The vorticity at which a superconducting disc nucleates in a non-uniform field

The linearized Ginzburg–Landau operator H = (−i∇ − A)² − 6r² acts on the continuum disc r < 1, with ∂ψ/∂r = 0 at r = 1. The field is B = 4 + 12r², plus a line of 0.25 flux quanta at the centre, where ψ vanishes, so A_φ = 0.25/r + 2r + 3r³. Which angular factor e^(imφ) has the lowest level E, and what is E?

Bounds, including those on the potential, are rounded outwards (lower ones down, upper ones up). Gaps come from the printed numbers.

The enclosed flux is Φ = 0.25 + 2r² + 3r⁴ quanta, and sector m has the potential (m − Φ)²/r² − 6r². Since 0.25 ≤ Φ ≤ 5.25, any m < 0 or m > 6 has a higher potential everywhere than the nearer of those two, and can't be lowest. Put x = r² and write the radial function as r^|m − 0.25| f(x). For f > 0 obeying the boundary conditions, a sector's lowest level lies within the range of Hf/f (Barta). When its numerator and denominator are expanded in x^j(1 − x)^(n − j), with n the larger degree, Hf/f is a weighted mean of the ratios of their coefficients. Numerical solutions suggest separating the sectors at 1.52.

The potential alone exceeds 1.6 for m = 0.

m = 2: Hf = [−8x f″ − 22f′ − (14 + 25x − 24x² − 18x³)f]/2, with f′(1) = −(7/8)f(1).
  f = 90 − 69x − 19x² + 39x³ − 4x⁴ − 8x⁵ + 3x⁶, f′ = −69 − 38x + 117x² − 16x³ − 40x⁴ + 18x⁵,
  Hf/f = (258 − 144x − 295x² + 629x³ − 457x⁴ − 310x⁵ + 764x⁶ − 339x⁷ − 72x⁸ + 54x⁹)/(180 − 138x − 38x² + 78x³ − 8x⁴ − 16x⁵ + 6x⁶).
The ratios are 258/180 ≈ 1.43, 2178/1482 ≈ 1.47, 7841/5338 ≈ 1.47, 16204/11068 ≈ 1.46, 21566/14614 ≈ 1.48, 18943/12804 ≈ 1.48, 10817/7484 ≈ 1.45, 4019/2830 ≈ 1.42, 896/632 ≈ 1.42, 88/64 ≈ 1.38, all below 1.52.

m = 1: Hf = [−8x f″ − 14f′ − (6 + 13x − 24x² − 18x³)f]/2, with f′(1) = −(3/8)f(1).
  f = 18 − 13x − x² + 4x³, f′ = −13 − 2x + 12x²,
  Hf/f = (74 − 112x + 247x² + x³ − 310x⁴ + 78x⁵ + 72x⁶)/(36 − 26x − 2x² + 8x³).
The ratios are 74/36 ≈ 2.06, 332/190 ≈ 1.75, 797/408 ≈ 1.95, 1349/460 ≈ 2.93, 1165/292 ≈ 3.99, 333/102 ≈ 3.26, 50/16 ≈ 3.13, all above 1.52.

m = 3: Hf = [−8x f″ − 30f′ − (22 + 37x − 24x² − 18x³)f]/2, with f′(1) = −(11/8)f(1).
  f = 307 − 257x − 66x² + 141x³ − 21x⁴ − 25x⁵ + 9x⁶, f′ = −257 − 132x + 423x² − 84x³ − 125x⁴ + 54x⁵,
  Hf/f = (956 − 689x − 1129x² + 3234x³ − 3215x⁴ − 257x⁵ + 2761x⁶ − 1311x⁷ − 234x⁸ + 162x⁹)/(614 − 514x − 132x² + 282x³ − 42x⁴ − 50x⁵ + 18x⁶).
The ratios are 956/614 ≈ 1.56, 7915/5012 ≈ 1.58, 27775/17860 ≈ 1.56, 56343/36542 ≈ 1.54, 74352/47458 ≈ 1.57, 64889/40734 ≈ 1.59, 36468/23210 ≈ 1.57, 13205/8504 ≈ 1.55, 2917/1826 ≈ 1.60, 278/176 ≈ 1.58, all above 1.52.

m = 4: Hf = [−8x f″ − 38f′ − (30 + 49x − 24x² − 18x³)f]/2, with f′(1) = −(15/8)f(1).
  f = 36 − 39x + 9x² + 2x³, f′ = −39 + 18x + 6x²,
  Hf/f = (402 − 1422x + 2181x² − 789x³ − 584x⁴ + 210x⁵ + 36x⁶)/(72 − 78x + 18x² + 4x³).
The ratios are 402/72 ≈ 5.58, 990/354 ≈ 2.80, 1101/708 ≈ 1.56, 1755/736 ≈ 2.38, 1945/420 ≈ 4.63, 701/126 ≈ 5.56, 34/16 ≈ 2.13, all above 1.52.

m = 5: Hf = [−8x f″ − 46f′ − (38 + 61x − 24x² − 18x³)f]/2, with f′(1) = −(19/8)f(1).
  f = 42 − 49x + 15x², f′ = −49 + 30x,
  Hf/f = (658 − 2320x + 3427x² − 1335x³ − 522x⁴ + 270x⁵)/(84 − 98x + 30x²).
The ratios are 658/84 ≈ 7.8333, 970/322 ≈ 3.0124, 727/478 ≈ 1.5209, 1606/342 ≈ 4.6959, 1099/118 ≈ 9.3136, 178/16 ≈ 11.1250, all above 1.52.

m = 6: Hf = [−8x f″ − 54f′ − (46 + 73x − 24x² − 18x³)f]/2, with f′(1) = −(23/8)f(1).
  f = 47 − 55x + 16x², f′ = −55 + 32x,
  Hf/f = (808 − 2885x + 4407x² − 1642x³ − 606x⁴ + 288x⁵)/(94 − 110x + 32x²).
The ratios are 808/94 ≈ 8.60, 1155/360 ≈ 3.21, 947/532 ≈ 1.78, 2349/376 ≈ 6.25, 1831/126 ≈ 14.53, 370/16 ≈ 23.13, all above 1.52.

So the ground state has m = 2. Polynomials fitted to flatten Hf/f about the numerical energies, checked exactly, for it and for m = 3, which lies about 0.131 higher:
degree | E ≥ | E ≤ | m = 3 level ≥ | ≤ | E's gap/splitting | seconds
3 | 0.9 | 2.0 | 0.7 | 2.4 | 8.4 | 0.01
4 | 1.37 | 1.52 | 1.50 | 1.65 | 1.1 | 0.01
6 | 1.4403 | 1.4431 | 1.5704 | 1.5756 | 0.021 | 0.02
8 | 1.44166 | 1.44178 | 1.57305 | 1.57317 | 9.2e-4 | 0.03
11 | 1.441718448 | 1.441718533 | 1.573107614 | 1.573107682 | 6.5e-7 | 0.05

The candidate sectors' lowest levels are about 6.726 (m = 0), 2.694 (m = 1), 1.442 (m = 2), 1.573 (m = 3), 3.484 (m = 4), 7.329 (m = 5) and 13.182 (m = 6). The commutator bound H ≥ B − 6r² would claim 4, which is false here: it omits a boundary term.

The lowest sector as B is scaled, with the flux line fixed:
factor | m | lower | upper
0.3 | 1 | −2.0992 | −2.0991
0.55 | 1 | −1.2825 | −1.2824
0.85 | 2 | 0.3762 | 0.3763
1 | 2 | 1.4417 | 1.4418
1.1 | 3 | 1.9840 | 1.9841